Weighted clusters for the mixed-field Ising model on a modulated face-centred cubic lattice, J = (−1, 0.5, 0.4), g = 3.5, h = 1.2

Spins 1/2 with Pauli matrices X, Y, Z sit on an infinite face-centred cubic lattice with a periodic pattern of couplings. Its 3D cell has one site (A), and A(1,−1,0) is A shifted by (1,−1,0) cells. Each cell's six bonds form three symmetry classes:
class 1, J₁ = −1: A–A(1,−1,0) (making chains)
class 2, J₂ = 0.5: A–A(1,0,0), A–A(0,1,0), A–A(1,0,1), A–A(0,1,1) (making a connected net)
class 3, J₃ = 0.4: A–A(0,0,1) (making chains)
H = Σ J ZᵢZⱼ − h Σ Xᵢ − g Σ Zᵢ counts each bond once, with g = 3.5 and h = 1.2. Bound the ground-state energy per site, e.

Bounds are rounded outwards (lower ones down, upper ones up). Unless stated otherwise, gaps and percentages come from the printed numbers.

Let z₁, z₂, z₃ be the means of ⟨ZZ⟩ over each class, x that of ⟨X⟩ over the sites and m that of ⟨Z⟩ over the sites. Then e = −z₁ + 2z₂ + 0.4 z₃ − 1.2 x − 3.5 m. A site's X term anticommutes with its half of its bonds plus its Z term, of norm 6.9. Their squares add, so e ≥ −√(1.2² + 6.9²) ≥ −7.0036.

Any state bounds e from above. These repeat a unit along the given cell vectors, perhaps with commuting or disjoint gates on top, so that interval arithmetic can evaluate them on the infinite lattice.
optimized unit | repeated by | e ≤
three unentangled spins | (1,1,1) (1,0,−1) (1,−1,0) | −3.1271
three spins with 18 commuting gates exp(−iθSᶻSᶻ), one a bond, in local axes | (1,1,1) (1,0,−1) (1,−1,0) | −3.1282
one 9-site cluster | (2,−1,−1) (1,0,2) (0,2,1) | −3.1277
one 9-site cluster joined by two 4-site gates | (2,−1,−1) (1,0,2) (0,2,1) | −3.1280

For Anderson's cluster bound, spread one cell's total couplings, −1 for z₁, 2 for z₂, 0.4 for z₃, −1.2 for x and −3.5 for m, over the matching terms in a cluster, to make an operator W. Averaged over its symmetry copies, ⟨W⟩ = e in the ground state, so e ≥ λ for its lowest eigenvalue λ. The weights can be tuned, and other terms added with weights that cancel over equivalent places, since neither changes that average. These are five of 35 clusters tried with tuned weights, each the best trade-off of bound and simplicity in its size range, except III, picked as a weaker contrast:
I, a class-2 bond with four of its 18 neighbours: A, A(1,0,0), A(0,0,−1), A(1,0,1), A(0,1,0), A(1,−1,0)
II, a class-2 bond with six of its 18 neighbours: A, A(1,0,0), A(0,0,−1), A(1,0,1), A(0,1,0), A(1,−1,0), A(−1,1,0), A(2,−1,0)
III, a square with four of its 26 neighbours: A, A(0,0,1), A(1,−1,1), A(1,−1,0), A(−1,0,0), A(0,1,1), A(1,−2,0), A(2,−1,1)
IV, a class-3 bond with eight of its 18 neighbours: A, A(0,0,1), A(−1,0,0), A(0,−1,0), A(1,0,1), A(0,1,1), A(1,−1,0), A(−1,1,0), A(1,−1,1), A(−1,1,1)
V, a class-2 bond with ten of its 18 neighbours: A, A(1,0,0), A(0,0,−1), A(1,0,1), A(0,1,0), A(1,−1,0), A(0,−1,−1), A(1,1,1), A(0,1,1), A(1,−1,−1), A(−1,1,0), A(2,−1,0)

The table has certified lower bounds on e, with the number of free weights in brackets. The gap is from a row's best bound to the best trial state's energy, relative to that energy's magnitude, 3.1282.
cluster | sites | bonds by class | equal weights | tuned weights | added pair terms | added three-site terms | gap | seconds
I | 6 | 2+7+2 | −3.2404 | −3.1627 (7) | −3.1558 (22) | −3.1549 (62) | 0.85% | 0.4
II | 8 | 4+9+2 | −3.2646 | −3.1438 (11) | −3.1349 (50) | not run | 0.21% | 2
III | 8 | 2+8+2 | −3.3225 | −3.1640 (2) | −3.1639 (4) | none free | 1.1% | 0.4
IV | 10 | 6+16+3 | −3.4523 | −3.1425 (7) | −3.1347 (21) | −3.1328 (87) | 0.15% | 3
V | 12 | 6+21+4 | −3.2499 | −3.1366 (23) | not run | not run | 0.27% | 9
On IV, tuned weights close 96% of the gap from −3.4523, added pair terms 2.4% and added three-site terms 0.59%. The 6 sites of I beat the 8 of III by 0.009.

Number the sites of II from 1 to 8. Each row's terms share its weight evenly.
for | terms | equal weight | mean in a ground state of that W | tuned weight
z₁ | 1–6, 2–5 | −0.5 | 0.911 | −0.575
z₁ | 1–7, 2–8 | −0.5 | 0.560 | −0.425
z₂ | 1–2 | 2/9 | −0.848 | 0.56
z₂ | 1–4, 2–3 | 4/9 | −0.090 | 0.692
z₂ | 1–5, 2–6 | 4/9 | −0.851 | 0.411
z₂ | 3–5, 4–6 | 4/9 | −0.103 | 0.275
z₂ | 5–7, 6–8 | 4/9 | −0.459 | 0.062
z₃ | 1–3, 2–4 | 0.4 | 0.092 | 0.4
x | 1, 2 | −0.3 | 0.263 | −0.686
x | 3, 4 | −0.3 | 0.461 | −0.125
x | 5, 6 | −0.3 | 0.317 | −0.269
x | 7, 8 | −0.3 | 0.568 | −0.12
m | 1, 2 | −0.875 | 0.064 | −1.871
m | 3, 4 | −0.875 | 0.818 | −0.933
m | 5, 6 | −0.875 | 0.046 | −0.594
m | 7, 8 | −0.875 | 0.474 | −0.102
Equal weights let m be 0.046 on site 5 but 0.818 on the equivalent site 3. Tuning gives these two terms the weights −0.30 and −0.47, and both means become 0.342 in a mixture of the tuned W's lowest states. With these rounded weights, interval Cholesky factorization proves W ≥ −3.1438, so e ≥ −3.1438.

That optimum still tells apart operators that the lattice makes equivalent. Added terms equalize the sets (a) and (b) in turn, each the best of up to four tried, using nine of the 39 further free weights.
set | added terms | mean just before its turn | weight
(a) | X₁Z₂, Z₁X₂ | 0.172 | 0.088
(a) | X₁Z₄, X₂Z₃ | 0.133 | −0.183
(a) | Z₂X₃, Z₁X₄ | 0.235 | −0.002
(a) | X₁Z₅, X₂Z₆ | 0.171 | 0.087
(a) | Z₁X₅, Z₂X₆ | 0.177 | 0.142
(a) | X₃Z₅, X₄Z₆ | 0.234 | −0.064
(a) | Z₃X₅, Z₄X₆ | 0.132 | −0.126
(a) | X₅Z₇, X₆Z₈ | 0.176 | 0.018
(a) | Z₅X₇, Z₆X₈ | 0.170 | 0.04
(b) | X₁Z₃, X₂Z₄ | 0.143 | 0.033
(b) | Z₁X₃, Z₂X₄ | 0.092 | −0.033
The 16 earlier weights are now −0.546, −0.454, 0.669, 0.358, 0.932, −0.156, 0.197, 0.4, −0.721, −0.031, −0.291, −0.157, −2.3, −0.126, −0.811, −0.263. With this rounding, W ≥ −3.1364, so e ≥ −3.1364, a gain of 0.0074. With unrounded weights, the two steps bring 89% and 11% of the gain. The table's −3.1349 comes from a separate certificate, with all 50 free weights tuned to seven decimals.

The best lower bound is the table's entry for IV with added three-site terms, whose certificate isn't printed. So −3.1328 ≤ e ≤ −3.1282. Diagonalizing 15 sites with periods (2,1,2) (2,−1,−1) (1,−2,1) gives an uncertified −2.8626, which the upper bound rules out for the infinite lattice.
uncertified mean | optimum of cluster IV | best trial state | difference × coefficient in e
z₁ | 0.9118 | 0.9217 | −0.0099
z₂ | −0.2791 | −0.2854 | −0.0126
z₃ | −0.2671 | −0.2853 | −0.0073
x | 0.2923 | 0.2722 | 0.0241
m | 0.3443 | 0.3414 | 0.0102
The last column adds up to 0.0045, which differs from cluster IV's gap of 0.0046 owing to rounding.

Retuning cluster IV, without added terms, at other values of g gives these bounds, beside some of its uncertified means:
g | e ≥ | m
0.5 | −2.7406 | 0.01
1.5 | −2.7524 | 0.02
2.5 | −2.8237 | 0.27
4.5 | −3.5372 | 0.56
5.5 | −4.3528 | 0.91
7.5 | −6.2501 | 0.97
Used as a trial state at another g, the original ground state has energy e + (−m)(g − 3.5), which can't be below that row's bound. Since e ≤ −3.1282, g = 4.5 gives m ≤ (−3.5372 + 3.1282)/(−1) ≤ 0.409 and g = 2.5 gives m ≥ (−2.8237 + 3.1282)/1 ≥ 0.304.